A donor in an oblate valley

The masses along x, y and z are 1, 1 and 0.5. In effective atomic units H = ½p_x² + ½p_y² + p_z² − 1/r. Enclose E, the third level with L_z = m = 1 and even parity under z → −z, in the 3D continuum.

Bounds are rounded outwards (lower ones down, upper ones up). Gaps and percentages come from the printed numbers.

Lowering every inverse mass to 1 leaves a Coulomb level with n = 4, so E ≥ −1/(2·1·4²) ≥ −0.03125.

To prove E ≥ ε, show that H − ε has at most two negative eigenvalues. For a share t of the kinetic energy, write H − ε = [t(p² + λ²)/2 − 1/r] + W. The bracket is diagonal in the Sturmians, which are Coulomb functions with the common exponent λ and ⟨1/r⟩ = 1. Its entries are tλn − 1, with n = radial nodes + ℓ + 1, so only the first few are negative. W is a sum of squares ‖Xψ‖². Projecting each Xψ on a few Sturmians can only lower it, and leaves a finite matrix (Bazley–Fox).

Take t = 1, λ = 0.24 and ε = −0.02881, so that W = 0.5p_z² + 0.00001. Drop the last term, which is positive. Let c₁ to c₁₂ be ψ's coefficients on (nℓ) = 2p, 3p, 4p, 4f, 5p, 5f, 6p, 6f, 6h, 7p, 7f, 7h. The bracket is nonnegative on all others, and on these it gives
  −0.52c₁² − 0.28c₂² − 0.04c₃² − 0.04c₄² + 0.2c₅² + 0.2c₆² + 0.44c₇² + 0.44c₈² + 0.44c₉² + 0.68c₁₀² + 0.68c₁₁² + 0.68c₁₂².
Projected on n ≤ 6, the term in p_z² adds
  0.04762(c₁ + (12/25)c₂ − (2√10/125)c₃ − 1.487c₄ − (√5/25)c₅ − (3√30/25)c₆ − (3√35/125)c₇ − 0.3718c₈ − (√14/50)c₁₀ − (3√2/25)c₁₁)²
  + 0.05760(c₂ + (7√10/40)c₃ + (√15/30)c₄ − (√5/12)c₅ − (√30/4)c₆ − (√35/20)c₇ − (√15/5)c₈ − (√14/24)c₁₀ − (√2/4)c₁₁)²
  + 0.06300(c₃ + (2√6/21)c₄ + (√2/3)c₅ + (2√3/21)c₆ − (√14/7)c₇ − (4√6/7)c₈ − (√35/21)c₁₀ − (2√5/7)c₁₁)²
  + 0.1122(c₄ + (5√2/24)c₆ − (1/6)c₈ − (√14/3)c₉ − (√30/72)c₁₁ − (√42/18)c₁₂)²
  + 0.05600(c₅ + (√6/7)c₆ − (√70/14)c₁₀ − (3√10/7)c₁₁)²
  + 0.1071(c₆ − (√15/15)c₁₁ − (4√21/15)c₁₂)².
The sum has the diagonal −0.472, −0.211, 0.0408, 0.182, 0.272, 0.454, 0.464, 0.608, 0.615, 0.707, 0.825, 0.854. Eliminating c₁₂ down to c₁ gives the pivots 0.854, 0.823, 0.702, 0.611, 0.599, 0.457, 0.422, 0.256, 0.140, 0.010, −0.267, −0.508. With only two negative pivots, E ≥ −0.02881.

Now every square is projected on n ≤ N + 1 and ℓ ≤ max ℓ + 1. The upper bound is Rayleigh–Ritz's on n ≤ N, with its own λ, and both are checked in interval arithmetic.
N | max ℓ | functions | λ | t | lower | upper | gap/binding | seconds, given λ
4 | 3 | 4 | 0.25 | 0.92 | −0.0292 | −0.0261 | 0.11 | 0.02
6 | 5 | 9 | 0.25 | 0.89 | −0.02792 | −0.02724 | 0.025 | 0.02
8 | 7 | 16 | 0.4 | 0.34 | −0.02757 | −0.027380 | 0.0069 | 0.02
11 | 10 | 30 | 0.4 | 0.34 | −0.027424 | −0.0273985 | 9.3e-4 | 0.02
15 | 11 | 54 | 0.5 | 0.21 | −0.0274054 | −0.02740201 | 1.2e-4 | 0.03
21 | 13 | 98 | 0.6 | 0.15 | −0.02740252 | −0.027402215 | 1.1e-5 | 0.03
29 | 16 | 168 | 0.6 | 0.15 | −0.027402262 | −0.0274022291 | 1.2e-6 | 0.06
41 | 20 | 310 | 0.8 | 0.085 | −0.0274022317 | −0.0274022299 | 6.6e-8 | 0.1
The binding energy obeys 0.0274022299 ≤ −E ≤ 0.0274022317, and relative gaps use its lower end. The earlier lower bounds fall short of the best upper one by 14% (heaviest mass) and 5.1% (the worked projection).

At N = 21 and ε = −0.02740252, W = 0.425(p_x² + p_y²) + 0.925p_z² + 0.00040252. Without the term in p_x² + p_y², the bound is −0.127; without p_z², the bound is −0.060.

Keeping only the lowest angular momenta, at N = 21 and the same λ, with t searched afresh:
max ℓ | its weight in ψ at N = 41 (uncertified) | lower | upper
1 | 0.9389 | −0.051 | −0.0260
3 | 0.0585 | −0.038 | −0.0272
5 | 0.0025 | −0.0301 | −0.02739
7 | 7.2e-5 | −0.02740267 | −0.02740206
9 | 1.8e-6 | −0.02740252 | −0.027402210

The best Ritz function's moments (uncertified) are ⟨1/r⟩ ≈ 0.0548, ⟨x² + y²⟩ ≈ 627, ⟨z²⟩ ≈ 136, ⟨p_x² + p_y²⟩ ≈ 0.0442 and ⟨p_z²⟩ ≈ 0.00528.

Other levels, bounded the same way:
sector | level | lower | upper | level − E ≥ | ≤
m = 0, even in z | 1 | −0.390903 | −0.390879 | −0.363501 | −0.363476
m = 0, odd in z | 1 | −0.080815 | −0.080808 | −0.053413 | −0.053405
m = 1, odd in z | 1 | −0.040325 | −0.040323 | −0.012923 | −0.012920
m = 1, even in z | 1 | −0.107280 | −0.107279 | −0.079878 | −0.079876

Varying the mass along z:
mass along z | binding at least | at most
0.15 | 0.021196 | 0.021198
0.35 | 0.025538 | 0.025539
0.5 | 0.027402 | 0.027403
0.7 | 0.029210 | 0.029213